Cutting a ring of 7 sites into fragments: lower bounds in the Hubbard model

The seven sites have one orbital each, and the seven bonds are 1–2–…–7 and 1–7. The Hamiltonian is H = −t Σ hᵢⱼ + U Σ nᵢ↑nᵢ↓, where hᵢⱼ = Σσ (c†ᵢσ cⱼσ + h.c.) hops along a bond. Here t = 1 and U = 6, so energies are in units of t.

We bound E₀, the lowest energy of this finite lattice model with five electrons, using interacting pieces of at most four sites.

Bounds are rounded outwards (lower ones down, upper ones up, after a tiny safety margin that can shift even round values). Gaps and percentages come from the printed numbers.

From above, the best determinant found gives −3.922 and a Lanczos vector of spin 1/2 over 735 determinants gives E₀ ≤ −5.072, with a hopping energy of −6.22. For a lower bound, put xᵢ = nᵢ − 1 and qᵢ = xᵢ²/2. Since Σxᵢ = −2, the on-site terms equal 6Σqᵢ − 6, and any multiple μ(Σxᵢ + 2) can be subtracted. If H is cut into pieces, E₀ is at least the sum of their lowest eigenvalues, each taken over all electron numbers N and spins S (Anderson's bound).

Start with the bonds. Each term is shared equally among those of the seven pieces that contain it. Here μ = −3. Like pieces share a row.

piece | how many | N, S | energy ≥
−h₁₂ + 3(q₁ + q₂) + (3/2)(x₁ + x₂) | 7 | 1, 1/2 or 2, 0 | −1.001

So E₀ ≥ −7×1.001 = −7.007.

The next table tunes the shares, then adds a free-electron piece that spans the whole graph (its minimum is −Σ|one-electron levels|), and then lets overlapping pieces trade terms Sᵢ·Sⱼ, xᵢxⱼ and longer hops that cancel in the sum. Each entry has its own tuned μ.

pieces | how many | sites in each | equal | tuned | free piece | trades | gap/hopping energy | seconds
bonds | 7 | 2 | −7.01 | −7.01 | −6.76 | −6.76 | 27% | 0.06
stars (a site and its neighbours) | 7 | 3 | −6.62 | −6.43 | −6.42 | −5.84 | 12% | 0.1
connected sets of four | 7 | 4 | −5.96 | −5.77 | −5.77 | −5.67 | 9.6% | 0.2

For the connected sets of four, the three steps remove 21%, 0% and 11% of the equal shares' gap.

Here is a whole certificate on the connected sets of four, with the shares from the column “trades” rounded. Here μ = −2.92, which leaves a constant of −0.16. Copies are images under the symmetries of H. A piece's slack is its mean in the symmetry-averaged trial state less its bound.

piece | copies | N, S | energy ≥ | slack
−0.24(h₁₂ + h₃₄) + 0.08(h₁₃ + h₂₄) − 0.43h₂₃ + 0.54(q₁ + q₄) + 2.46(q₂ + q₃) + 0.3(x₁ + x₄) + 1.15(x₂ + x₃) − 0.03(x₁x₂ + x₃x₄) + 0.06x₂x₃ − 0.01(S₁·S₂ + S₃·S₄) + 0.02S₂·S₃ | 7 | 2, 1 | −0.626 | 0.056
−0.09(h₁₂ + h₁₇ + h₂₃ + h₃₄ + h₄₅ + h₅₆ + h₆₇) − 0.16(h₁₃ + h₁₆ + h₂₄ + h₂₇ + h₃₅ + h₄₆ + h₅₇) + 0.02(x₁ + x₂ + x₃ + x₄ + x₅ + x₆ + x₇) | 1 | free | −1.254 | 0.330

So E₀ ≥ −0.16 − 7×0.626 − 1.254 = −5.796. The slacks of all copies add up to 0.722, which is this certificate's gap up to rounding, and 54% of that lies in the piece on {1, 2, 3, 4} and its images. The best entry in the table of all the cuts gives −5.67 ≤ E₀ ≤ −5.072.